Entropy of a four-state model with anisotropic exclusions on the square lattice

Each site of the infinite square lattice is in one of the states a, b, c, d. Neighbours along x may not form the pairs ad, bd or cc, and neighbours along y may not form the pairs ac, bb or dd, in either order. All allowed configurations have weight 1. Bound κ = lim Z^(1/N), where Z sums these weights on a rectangle of N sites with free boundaries. The entropy per site is ln κ.

Bounds are rounded outwards (lower ones down, upper ones up). Gaps and percentages come from the printed numbers.

Let λₙ and μₙ be the growth factors of Z per row on an open strip and on a cylinder, with rows of n sites along y. Building Z column by column instead uses a matrix S that is symmetric, because the weights are mirror symmetric. Rayleigh's principle for S, with half of a strip as trial vector, gives κ^(n−m) ≥ λₙ/λₘ for odd m < n, and tr Sⁿ gives κⁿ ≤ μₙ for even n (Calkin–Wilf).

Each growth factor is the top eigenvalue of a transfer matrix T. Rows equivalent under spatial symmetry form one class, as do those joined by a slash, which continue alike. Entry (i, j) sums the weights of all rows of class j that can follow one of class i. Rows that are forbidden, or that nothing can follow, are left out.

Strip of 1, on a/b, c, d: T = [2 1 0; 2 0 1; 0 1 1] has the characteristic factor x³ − 3x² − x + 4, so λ₁ ≈ 2.8608.
Strip of 2, on aa/ab, ad/bd, bc, cc, cd: T = [3 0 2 1 0; 0 2 1 1 1; 3 2 1 0 1; 3 4 0 0 0; 0 2 1 0 1] maps (31, 19, 30, 29, 14) to (182, 111, 175, 169, 82), so 169/29 ≤ λ₂ ≤ 182/31. Numerically, λ₂ ≈ 5.8505. Closing it changes nothing, so μ₂ = λ₂.
Strip of 3, on aaa/aab/aba/bab, aad/abd/bad, abc, ada/adb/bdb, adc/bdc, bcb, bcc, bcd, cbc, cbd, ccc, ccd, cdc, dad/dbd, dcd: T = [5 0 2 0 0 1 2 0 1 0 1 0 0 0 0; 0 3 1 0 0 0 1 1 1 1 1 1 0 0 0; 5 3 1 0 0 1 1 1 0 1 0 1 0 0 0; 0 0 0 4 4 1 2 0 0 0 1 0 1 0 0; 0 0 0 4 2 1 1 1 0 0 0 1 0 0 0; 5 0 2 4 4 0 0 0 1 0 0 0 1 0 0; 5 3 1 4 2 0 0 0 0 1 0 0 0 0 0; 0 3 1 0 2 0 0 0 1 1 0 0 1 0 0; 5 6 0 0 0 1 0 2 0 0 0 0 0 2 1; 0 3 1 0 0 0 1 1 0 1 0 1 0 2 1; 5 6 0 4 0 0 0 0 0 0 0 0 0 2 0; 0 3 1 0 2 0 0 0 0 1 0 0 0 2 0; 0 0 0 4 0 1 0 2 0 0 0 0 0 0 1; 0 0 0 0 0 0 0 0 1 2 1 2 0 2 1; 0 0 0 0 0 0 0 0 1 2 0 0 1 2 0] maps (36, 21, 33, 33, 24, 43, 39, 18, 35, 19, 38, 16, 18, 15, 10) to (440, 261, 411, 405, 296, 527, 475, 216, 425, 228, 468, 193, 221, 183, 121), so 216/18 ≤ λ₃ ≤ 411/33. Numerically, λ₃ ≈ 12.262.
Cylinder of 3, on aaa/aab, aad/abd, bcc, bcd, ccc, ccd: T = [4 0 3 0 1 0; 0 3 2 2 1 1; 4 6 0 2 0 0; 0 3 1 2 0 1; 4 9 0 0 0 0; 0 3 0 2 0 0] maps (38, 35, 46, 24, 52, 17) to (342, 314, 410, 216, 467, 153), so 410/46 ≤ μ₃ ≤ 153/17. Numerically, μ₃ ≈ 8.9696.
Cylinder of 4, on aaaa/aaab/abab, aaad/aabd/abad/abdb, abcb, abcd, adad/adbd/bdbd, adcd/bdcd, bcbc, bcbd, bccc, bccd, bcdc, cccc, cccd, cdcd: T = [7 0 4 0 0 0 2 0 4 0 0 1 0 0; 0 5 1 2 0 0 1 1 3 2 1 1 1 0; 7 5 3 2 0 0 1 1 1 2 1 0 1 0; 0 5 1 2 0 0 1 1 1 2 1 0 1 0; 0 0 0 0 4 4 1 2 2 4 0 1 2 1; 0 0 0 0 4 2 1 2 1 2 1 0 1 0; 7 10 2 4 4 4 1 0 0 0 2 0 0 1; 0 5 1 2 4 4 0 1 1 2 1 0 1 1; 7 15 1 2 4 2 0 1 0 0 0 0 0 0; 0 5 1 2 4 2 0 1 0 2 0 0 0 0; 0 5 1 2 0 2 1 1 0 0 2 0 0 1; 7 20 0 0 8 0 0 0 0 0 0 0 0 0; 0 5 1 2 4 2 0 1 0 0 0 0 0 0; 0 0 0 0 4 0 1 2 0 0 2 0 0 1] maps (40, 31, 41, 23, 32, 21, 54, 32, 51, 24, 21, 57, 22, 15) to (813, 629, 832, 470, 644, 430, 1087, 643, 1034, 492, 427, 1156, 444, 303), so 643/32 ≤ μ₄ ≤ 492/24. Numerically, μ₄ ≈ 20.281.

Each eigenvalue lies between a Rayleigh quotient and the largest ratio (Tv)ᵢ/vᵢ of a positive vector (Collatz–Wielandt), and what follows uses those enclosures unrounded, or the exact values. The table takes the best m, and gives the least gap so far in ln κ over the entropy, Δ ≈ 0.735 per site. The time at n = 5 includes finding μ₅.
n | m | κ ≥ | κ ≤ | gap/Δ | time
2 | 1 | 2.0450 | 2.4188 | 23% | <0.01 s
3 | 1 | 2.0703 | – | 21% | <0.01 s
4 | 3 | 2.0768 | 2.1222 | 2.9% | <0.01 s
5 | 3 | 2.0829 | – | 2.5% | 0.01 s
6 | 3 | 2.0826 | 2.0913 | 0.55% | 0.05 s
7 | 5 | 2.0843 | – | 0.46% | 0.06 s
8 | 5 | 2.0841 | 2.0863 | 0.13% | 2 s
9 | 7 | 2.0847 | – | 0.10% | 2 s

Parity matters here: λ₃/λ₂ = 2.0960 exceeds κ and μ₃^(1/3) = 2.0777 is below κ. The trial vector may also weight the states a, b, c, d along each side of the strip: (4, 4, 4, 5) lifts √(λ₃/λ₁) from 2.0703 to 2.0794, and (9, 10, 9, 12) lifts √(λ₅/λ₃) from 2.0829 to 2.0847. Strips and cylinders with rows along x give 2.083 ≤ κ ≤ 2.105 up to n = 6.

Altogether 2.0847 ≤ κ ≤ 2.0863, so 0.73462 ≤ ln κ ≤ 0.73540. Averaging each interaction independently, like Pauling, gives κ ≈ 4 × 3/4 × 11/16 = 2.0625, whose logarithm lies 1.5% of Δ below the lower bound.